Boundary terms in a cluster bound for the Hubbard model on a two-dimensional net with four-rings and three sites per cell at n = 1

Spin-½ electrons move on an infinite two-dimensional lattice with sites A, B and C in each cell. Each cell's bonds, with the far end's cell offset in brackets, are of four types:
  α: A–B
  β: A–C, B–C(1,1)
  γ: C–C(1,0)
  δ: C–C(1,1)
Coordination numbers are 2 for A and B, and 6 for C.

  H = −Σ_bonds t T_ij + Σ_sites (U/2) q_i²,

with T_ij = Σ_σ (c†_iσ c_jσ + h.c.) and q_i = n_i − 1. Here t = 1 and U = 3. There is n = 1 electron per site, and e is the ground-state energy per site.

Take the cluster A00 B00 C00 C10 C11 C21, with sites numbered 1 to 6 in that order. Sites are named by position, so B10 is site B of cell (1,0). Which equalities between the means of equivalent operators raise its lower bound on e most, starting from equal weights?

Bounds are rounded outwards (lower ones down, upper ones up). Gaps and percentages come from the printed numbers.

Averaging a ground state over the lattice's symmetries keeps its energy and gives equivalent terms equal means. The equivalent sites are A ~ B. So if a cluster operator h has the same total coefficient, for each type of term, as one cell of H, then 3e = ⟨h⟩, which is at least the lowest level λ of h over all sectors of particle number and Sᶻ. Particle–hole symmetry makes a chemical potential unnecessary. A cluster's means refer to the lowest state of h, or to a mixture if there are several. The cluster has the bonds α 12, β 13 25, γ 34 56, δ 35 46. Equal weights give
  h = −(T_12 + T_13 + T_25) − 0.5(T_34 + T_35 + T_46 + T_56) + 1.5(q_1² + q_2²) + 0.375(q_3² + q_4² + q_5² + q_6²),
and e ≥ −1.3113. The largest sector has 400 states. Some of the means that should agree are (uncertified)
  T_35 −0.162, T_46 1.347.

Upper bounds come from trial states. Uncorrelated sites, filled at random so as to minimize just the on-site terms, have energy 0. A Hartree–Fock state in a doubled cell (local spins up to 0.35, hardly any net spin) gives e ≤ −0.8011. Separate strips holding 9/10 of the bonds, in matrix-product states of bond dimension 120, give e ≤ −0.8061. A gap is the distance from a lower bound to −0.8061, relative to the energy 0.8061 gained over the uncorrelated sites.

If operators F and G are equivalent in the lattice, a multiple of F − G may be added to h, and the best one forces ⟨F⟩ = ⟨G⟩. Below, operators are averaged over the permutations generated by (1 2)(3 5)(4 6). We write S_i for the spin at i, X_ij = Σ_σ (c†_iσ c_jσ + h.c.)(n_i,−σ − ½), Y_ij = Σ_σ (c†_iσ c_jσ + h.c.)(n_i,−σ − n_j,−σ)², S_ij = ½ c†_i σ c_j + h.c. (σ being the Pauli matrices) and R_kij = c†_k↑ c†_k↓ (c_i↓ c_j↑ + c_j↓ c_i↑) + h.c. For the five types of operator whose means disagree most, among simple ones on up to three orbitals, imposing just the most violated relation gives
  T_46 − T_35, with mean 1.509: e ≥ −1.2246;
  Y_46 − Y_35, with mean 1.123: e ≥ −1.2371;
  q_3² T_46 − q_4² T_35, with mean 0.536: e ≥ −1.2209;
  S_3·S_45 − S_4·S_36, with mean 0.370: e ≥ −1.2441;
  R_436 − R_345, with mean 0.350: e ≥ −1.2423.
Each step below makes such trials and keeps the best, reoptimizing all coefficients. An arrow is a translation, and ~ another symmetry.
step | F | G | their sites | ⟨F⟩, ⟨G⟩ before | both after | lower bound | its rise as a share of the starting gap
1 | q_3² T_46 | q_4² T_35 | C00 C10 C21 ~ C10 C00 C11 | 0.451, −0.085 | 0.215 | −1.2209 | 18%
2 | Y_46 | Y_35 | C10 C21 → C00 C11 | 0.844, 0.215 | 0.260 | −1.2140 | 1.4%
3 | q_3² | q_4² | C00 → C10 | 0.381, 0.317 | 0.375 | −1.2057 | 1.6%
4 | q_3² S_4·S_5 | q_4² S_3·S_6 | C00 C10 C11 ~ C10 C00 C21 | 0.006, −0.004 | 0.002 | −1.2029 | 0.6%
5 | q_3² T_56 | q_4² T_56 | C00 C11 C21 ~ C10 C11 C21 | 0.552, 0.543 | 0.551 | −1.2025 | 0.1%
6 | S_3·S_5 | S_4·S_6 | C00 C11 → C10 C21 | −0.040, −0.055 | −0.044 | −1.2018 | 0.1%
7 | X_45 | X_36 | C10 C11 ~ C00 C21 | 0.064, 0.059 | 0.061 | −1.2015 | 0.1%
8 | R_436 | R_345 | C10 C00 C21 ~ C00 C10 C11 | 0.171, 0.162 | 0.165 | −1.2010 | 0.1%
9 | q_3 T_45 | q_4 T_36 | C00 C10 C11 ~ C10 C00 C21 | −0.158, −0.173 | −0.163 | −1.2007 | 0.1%
10 | q_4² q_6² | q_3² q_5² | C10 C21 → C00 C11 | 0.149, 0.146 | 0.147 | −1.2006 | 0.02%

Steps 1, 2, 4, 5, 6, 7, 8, 9 and 10 bring in operators that h did not contain. Rounded to three decimals, the final certificate adds to h
  0.33(q_3² T_46 − q_4² T_35) + 0.028(Y_46 − Y_35) + 0.291(q_3² − q_4²) + 0.629(q_3² S_4·S_5 − q_4² S_3·S_6) + 0.494(q_3² T_56 − q_4² T_56) + 0.654(S_3·S_5 − S_4·S_6) + 0.283(X_45 − X_36) + 0.311(R_436 − R_345) + 0.155(q_3 T_45 − q_4 T_36) + 0.268(q_4² q_6² − q_3² q_5²).
With 0, 1, 2, … electrons the lowest levels are about 4.50, 1.46, −1.12, −2.17, −3.10, −3.601, −3.602, −3.601, −3.10, −2.17, −1.12, 1.46, 4.50. The proved minimum gives e ≥ −3.6018/3 = −1.2006.

Optimizing the weights of H's terms imposes 2 relations and gives −1.2063. Whole families, with P_ij = c†_i↑ c†_i↓ c_j↓ c_j↑ + h.c., add to that:
family | more relations | lower bound | share of that gap closed
+ S_k·S_ij | 1 | −1.2026 | 0.9%
+ q_k² S_i·S_j | 3 | −1.2045 | 0.4%
+ P_ij | 1 | −1.2045 | 0.4%
+ q_k² T_ij | 2 | −1.2051 | 0.3%
+ q_i q_j | 1 | −1.2052 | 0.3%
+ Y_ij | 1 | −1.2054 | 0.2%
+ X_ij | 1 | −1.2057 | 0.1%
+ q_i² q_j² | 1 | −1.2060 | 0.1%
+ the families on up to two orbitals together | 6 | −1.2018 | 1.1%
+ the families on up to three orbitals together | 14 | −1.2005 | 1.4%
The single families' largest mismatches at the optimized weights are S_4·S_36 −0.080 against S_3·S_45 −0.119; q_4² S_3·S_5 0.001 against q_3² S_4·S_6 −0.009; P_46 0.050 against P_35 0.023; q_3² T_56 0.541 against q_4² T_56 0.525; q_3 q_5 −0.023 against q_4 q_6 −0.050; Y_46 0.316 against Y_35 0.266; X_45 0.079 against X_36 0.060; q_4² q_6² 0.152 against q_3² q_5² 0.143.
The families S_i·S_j, q_k T_ij and R_kij, with three relations in all, gain next to nothing alone and have no row. The last row took 0.3 s from a warm start, and the ten chosen relations reach 99.9% of its gain over their starting point.

The gap 0.3944 of the best bound splits among the terms of H by the difference of their uncertified means:
term | coefficient per site | mean in the bound | in the best trial state | part of the gap
q_i² on A and B | 1 | 0.3031 | 0.2477 | −0.055
q_i² on C | 0.5 | 0.3752 | 0.3250 | −0.025
T_ij on α bonds | −1/3 | 1.0246 | 1.2363 | −0.071
T_ij on β bonds | −2/3 | 1.0519 | 0.7501 | 0.201
T_ij on γ bonds | −1/3 | 1.4885 | 0.4833 | 0.335
T_ij on δ bonds | −1/3 | 0.4565 | 0.4294 | 0.009

Result: −1.2005 ≤ e ≤ −0.8061, a gap of 49%. The lower bound comes from adding the families on up to three orbitals together, by a separate certificate that is not shown.